Quantum free energy of scalar vibrations on a two-dimensional net with coordination 3, 4 and 5 at T = 1/4

The infinite net has sites A to E in each cell (r₁,r₂). The bonds are A–A(0,1), A–B, A–C(−1,0), B–D, B–D(0,−1), C–E, C–E(0,−1), D–D(0,1), D–E, E–E(0,1) and their translates, where a bare letter means cell 0. Each site has one displacement u, with mass 1. Bonds have energy ½κ(u − u′)², with κ = 1 on every bond. With ħ and Boltzmann's constant 1, bound W, the excess of the quantum over the classical free energy per mode.

Bounds are rounded outwards (lower ones down, upper ones up), and the gaps between them come from the printed numbers.

W is the mean of g = T ln(sinh y/y), y = 2√x, over the eigenvalues x = ω² of D, the matrix of force constants. As a sum of T ln(1 + x/ν²) over Matsubara frequencies ν, g(x) has derivatives of alternating sign. The absolute entries of D map the site weights (1, 1, 1, 2, 2) to (8, 8, 8, 18, 18), at most 9 times as much, so x ≤ 9.

Summing the squares in a row of Dᵏ gives the diagonal of D²ᵏ.
At A, D²: 4² + 4×1² = 20; D⁴: 20² + 2×8² + 2×7² + 10×1² = 636; D⁶: 110² + 2×55² + 2×43² + 2×12² + 8×10² + 4×2² + 10×1² = 22962.
At B and C, D²: 3² + 3×1² = 12; D⁴: 12² + 3×7² + 9×1² = 300; D⁶: 57² + 3×43² + 4×11² + 3×10² + 2×8² + 3×2² + 12×1² = 9732.
At D and E, D²: 5² + 5×1² = 30; D⁴: 30² + 10² + 2×9² + 2×7² + 2×2² + 8×1² = 1276.

For k = 0, 1, …, the moments mₖ = ⟨xᵏ⟩ begin 1, 4, 104/5, 608/5, 3788/5, 4916, 164342/5, 225124. The means of (9 − x)xᵏ begin 5, 76/5, 328/5, 1684/5, 9512/5, 56878/5.

A Gauss, Radau or Lobatto rule replaces the spectrum by a few weighted nodes with the same moments up to order K, fixing none, one or both ends of x's range as nodes. The others are the roots of a polynomial that is orthogonal under the weight which vanishes at those ends. The rule integrates a Hermite interpolant of g, whose remainder has one sign, so rules with a node at 0 give lower bounds and the others upper bounds.
K = 1: Lobatto gives (5/9) g(0) + (4/9) g(9), so W ≥ 0.390.
   Gauss gives g(4), so W ≤ 0.481.
K = 2: Radau gives (3/13) g(0) + (10/13) g(26/5), so W ≥ 0.451.
   Radau gives (125/149) g(76/25) + (24/149) g(9) ≈ 0.324 + 0.142, so W ≤ 0.466.
K = 3: Lobatto gives (101/615) g(0) + 0.7519 g(82/19) + (112/1335) g(9) ≈ 0 + 0.3829 + 0.0737, so W ≥ 0.4566.
   Gauss, from the roots of 5x² − 40x + 56, gives 0.5000 g((20 − 2√30)/5) + 0.5000 g((20 + 2√30)/5) ≈ 0.12534 + 0.33480, so W ≤ 0.4602.
K = 4: Radau, from the roots of 28x² − 261x + 506, gives (111/1265) g(0) + 0.5220 g(11/4) + 0.39025 g(46/7) ≈ 0 + 0.18573 + 0.27310, so W ≥ 0.45883.
   Radau, from the roots of 202x² − 1431x + 1700, gives 0.41622 g(1.5097) + 0.549514 g(5.57444) + 0.034266 g(9) ≈ 0.08926 + 0.34023 + 0.03011, so W ≤ 0.45960.
K = 5: Lobatto, from the roots of 255x² − 2132x + 3551, gives 0.06498 g(0) + 0.458244 g(2.29620) + 0.457595 g(6.06459) + 0.0191843 g(9) ≈ 0 + 0.140496 + 0.301749 + 0.016859, so W ≥ 0.45910.
   Gauss, from the roots of 222x³ − 2714x² + 9169x − 7220, gives 0.2961 g(1.131) + 0.43631 g(4.1270) + 0.267607 g(6.96714) ≈ 0.049213 + 0.214625 + 0.195497, so W ≤ 0.45934.
K = 6: Radau, from the roots of 10830x³ − 154386x² + 652247x − 749552, gives 0.04651 g(0) + 0.37908 g(1.8642) + 0.405496 g(5.07347) + 0.168912 g(7.31774) ≈ 0 + 0.097494 + 0.233813 + 0.127900, so W ≥ 0.459207.
   Radau, from the roots of 103830x³ − 1110726x² + 3164683x − 2041900, gives 0.226266 g(0.912564) + 0.3937774 g(3.347688) + 0.3684912 g(6.437292) + 0.01146537 g(9) ≈ 0.0309912 + 0.1642293 + 0.2539804 + 0.0100754, so W ≤ 0.459277.

Gaps are relative to the last row's midpoint, W ≈ 0.459, and K = 9 is skipped.
K | W ≥ | W ≤ | gap/W
6 | 0.459207 | 0.459277 | 0.015%
7 | 0.459224 | 0.459247 | 0.0050%
8 | 0.4592364 | 0.4592424 | 0.0013%
10 | 0.45923905 | 0.45923964 | 0.00013%
11 | 0.45923918 | 0.45923937 | 4.1×10⁻⁵%
These rules and 20 exact moments took 0.1 s. The Wigner–Kirkwood series begins 2/3 − 104/225 + 9728/14175 − 30304/23625 ≈ −0.3920, with growing terms from the second on. Over a range of T, K = 8 gives:
T | W ≥ | W ≤
1 | 0.160045 | 0.160046
1/2 | 0.290365 | 0.290366
1/4 | 0.459236 | 0.459243
1/8 | 0.61956 | 0.61980
1/16 | 0.7414 | 0.7426

The derivatives of √x and ln x alternate too, so the K = 11 rules put the zero-point energy per mode at 0.9493 ≤ ⟨ω⟩/2 ≤ 0.9513. For the classical free energy T⟨ln(ω/T)⟩ they give only the upper bound 0.4897, since the lower rule has a node at ω = 0.